A wire network of eight cells at flux 1/6 per square

· · · 1 ·
2 · 3 3 ·
2 2 3 3 ·
4 5 3 6 7
8 · · · ·

Equal digits mark the unit squares of one cell, and thin wires follow the cells' outlines. With f = 1/6 flux quanta per square, bound the lowest eigenvalue λ of (−i d/ds − a)², where a is the vector potential along a wire and junctions are Kirchhoff. In a superconductor, λ sets the Little–Parks shift of Tc.

Bounds are rounded outwards (lower ones down, upper ones up). Percentages come from the printed bounds.

From the picture's lower left corner, the junctions are at A(3, 4), B(4, 4), C(2, 3), D(0, 2), E(1, 2), F(2, 2), G(4, 2), H(0, 1), I(1, 1), J(2, 1), K(3, 1), L(4, 1). A ring of length P whose flux is δ from an integer costs at least (2πδ/P)². Share out each wire's kinetic energy among rings:

cells enclosed | wires | P | flux | level | share | share×level ≥
1 | AB AB′ | 4 | 1/6 | π²/144 | 1/3 | 0.0228
2 | CD CF DE EF | 8 | 1/2 | π²/64 | 1/6 | 0.0257
4 | DE DH EI HI | 4 | 1/6 | π²/144 | 1/6 | 0.0114
6 | GK GL KL | 4 | 1/6 | π²/144 | 1/6 | 0.0114
7 | GL GL′ | 4 | 1/6 | π²/144 | 1/3 | 0.0228
8 | HI HI′ | 4 | 1/6 | π²/144 | 1/2 | 0.0342
6, 7 | GK GL′ KL | 6 | 1/3 | π²/81 | 1/6 | 0.0203
2, 3, 5 | AB AC BG CD DE EI GK IJ JK | 16 | 3/2 | π²/256 | 1/3 | 0.0128
2, 3, 6 | AB AC BG CD DE EF FJ GL JK KL | 16 | 3/2 | π²/256 | 1/6 | 0.0064
4, 5, 8 | DE DH EF FJ HI′ IJ | 8 | 1/2 | π²/64 | 1/6 | 0.0257
1, 3, 6, 7 | AB′ AC BG CF FJ GL′ JK KL | 14 | 4/3 | π²/441 | 1/6 | 0.0037
1, 3, 5, 6, 7 | AB′ AC BG CF EF EI GL′ IJ JK KL | 16 | 3/2 | π²/256 | 1/3 | 0.0128

No wire's shares may exceed 1 in all, and each wire collects share×level from every ring through it. The phase θ is for later.

wire | cells beside it | ℓ | θ = 2πf∫x dy | share used | cost per probability
AB | 1, 3 | 1 | 0 | 5/6 | 0.0228 + 0.0128 + 0.0064 = 0.0420
AB′ | 1 | 3 | −π/3 | 5/6 | 0.0228 + 0.0037 + 0.0128 = 0.0393
AC | 3 | 2 | −2π/3 | 1 | 0.0128 + 0.0064 + 0.0037 + 0.0128 = 0.0357
BG | 3 | 2 | −8π/3 | 1 | 0.0128 + 0.0064 + 0.0037 + 0.0128 = 0.0357
CD | 2 | 5 | π/3 | 2/3 | 0.0257 + 0.0128 + 0.0064 = 0.0449
CF | 2, 3 | 1 | −2π/3 | 2/3 | 0.0257 + 0.0037 + 0.0128 = 0.0422
DE | 2, 4 | 1 | 0 | 1 | 0.0257 + 0.0114 + 0.0128 + 0.0064 + 0.0257 = 0.0820
DH | 4 | 1 | 0 | 1/3 | 0.0114 + 0.0257 = 0.0371
EF | 2, 5 | 1 | 0 | 5/6 | 0.0257 + 0.0064 + 0.0257 + 0.0128 = 0.0706
EI | 4, 5 | 1 | −π/3 | 5/6 | 0.0114 + 0.0128 + 0.0128 = 0.0370
FJ | 3, 5 | 1 | −2π/3 | 1/2 | 0.0064 + 0.0257 + 0.0037 = 0.0358
GK | 3, 6 | 2 | −π | 2/3 | 0.0114 + 0.0203 + 0.0128 = 0.0445
GL | 6, 7 | 1 | −4π/3 | 2/3 | 0.0114 + 0.0228 + 0.0064 = 0.0406
GL′ | 7 | 3 | −5π/3 | 1 | 0.0228 + 0.0203 + 0.0037 + 0.0128 = 0.0596
HI | 4, 8 | 1 | 0 | 2/3 | 0.0114 + 0.0342 = 0.0456
HI′ | 8 | 3 | π/3 | 2/3 | 0.0342 + 0.0257 = 0.0599
IJ | 5 | 1 | 0 | 5/6 | 0.0128 + 0.0257 + 0.0128 = 0.0513
JK | 3 | 1 | 0 | 1 | 0.0128 + 0.0064 + 0.0037 + 0.0128 = 0.0357
KL | 6 | 1 | 0 | 1 | 0.0114 + 0.0203 + 0.0064 + 0.0037 + 0.0128 = 0.0546

The cheapest wire bounds the whole, so λ ≥ 0.0357, set by AC, BG and JK. From above, London's trial state has constant modulus. If its phase winds (0, 1, 1, 0, 0, 0, 0, 0) times around the cells, its loop currents 2πj obey Kirchhoff's equations, with lengths as resistances and winding − flux as the source:

4j₁ − j₃ = −1/6
8j₂ − j₃ − j₄ − j₅ = 1 − 1/2
−j₁ − j₂ + 10j₃ − j₅ − 2j₆ = 1 − 5/6
−j₂ + 4j₄ − j₅ − j₈ = −1/6
−j₂ − j₃ − j₄ + 4j₅ = −1/6
−2j₃ + 4j₆ − j₇ = −1/6
−j₆ + 4j₇ = −1/6
−j₄ + 4j₈ = −1/6

Thus j ≈ (−0.040992, 0.051024, 0.002698, −0.053013, −0.041489, −0.054117, −0.055196, −0.054920), and Σj×(right side) ≈ 0.075916. Times 4π², over the total length 32, this gives λ ≤ 0.09366. The windings (0, 0, 1, 0, 0, 0, 0, 0) give the next-lowest value, 0.1418.

Solving on each wire gives an exact count. The levels below k² number Σ⌊kℓ/π⌋ plus the negative pivots of the Hermitian matrix with diagonal Σ cot kℓ and off-diagonals −Σexp(iθ)/sin kℓ.

Here every kℓ is below π, so only the pivots count.

k | pivots, A to L | count
0.2854 | 5.83, 2.56, 3.77, 6.69, 8.34, 5.63, 5.62, 5.36, 5.24, 4.87, 4.92, 0.0012 | 0
0.2855 | 5.83, 2.56, 3.77, 6.69, 8.34, 5.63, 5.62, 5.36, 5.23, 4.87, 4.92, −0.0047 | 1

The count gives 0.081453 ≤ λ ≤ 0.081511. The rings reach 44% of that upper bound, and London's exceeds it by 15%.

The three methods at this and other fields:

flux f | rings' bound, best shares | λ | London's bound | windings
1/16 | 0.0213 | 0.0455 to 0.0456 | 0.0481 | (0, 0, 0, 0, 0, 0, 0, 0)
1/8 | 0.0352 | 0.0666 to 0.0667 | 0.0801 | (0, 0, 1, 0, 0, 0, 0, 0)
1/6 | 0.0385 | 0.081453 to 0.081511 | 0.0937 | (0, 1, 1, 0, 0, 0, 0, 0)
3/16 | 0.0457 | 0.0926 to 0.0927 | 0.106 | (0, 1, 1, 0, 0, 0, 0, 0)
1/4 | 0.0517 | 0.130 to 0.131 | 0.189 | (0, 1, 2, 0, 0, 0, 0, 0)
3/8 | 0.0357 | 0.147 to 0.148 | 0.327 | (0, 1, 2, 1, 0, 0, 0, 0)
1/2 | 0.0742 | 0.188 to 0.189 | 0.417 | (0, 2, 3, 1, 0, 0, 1, 0)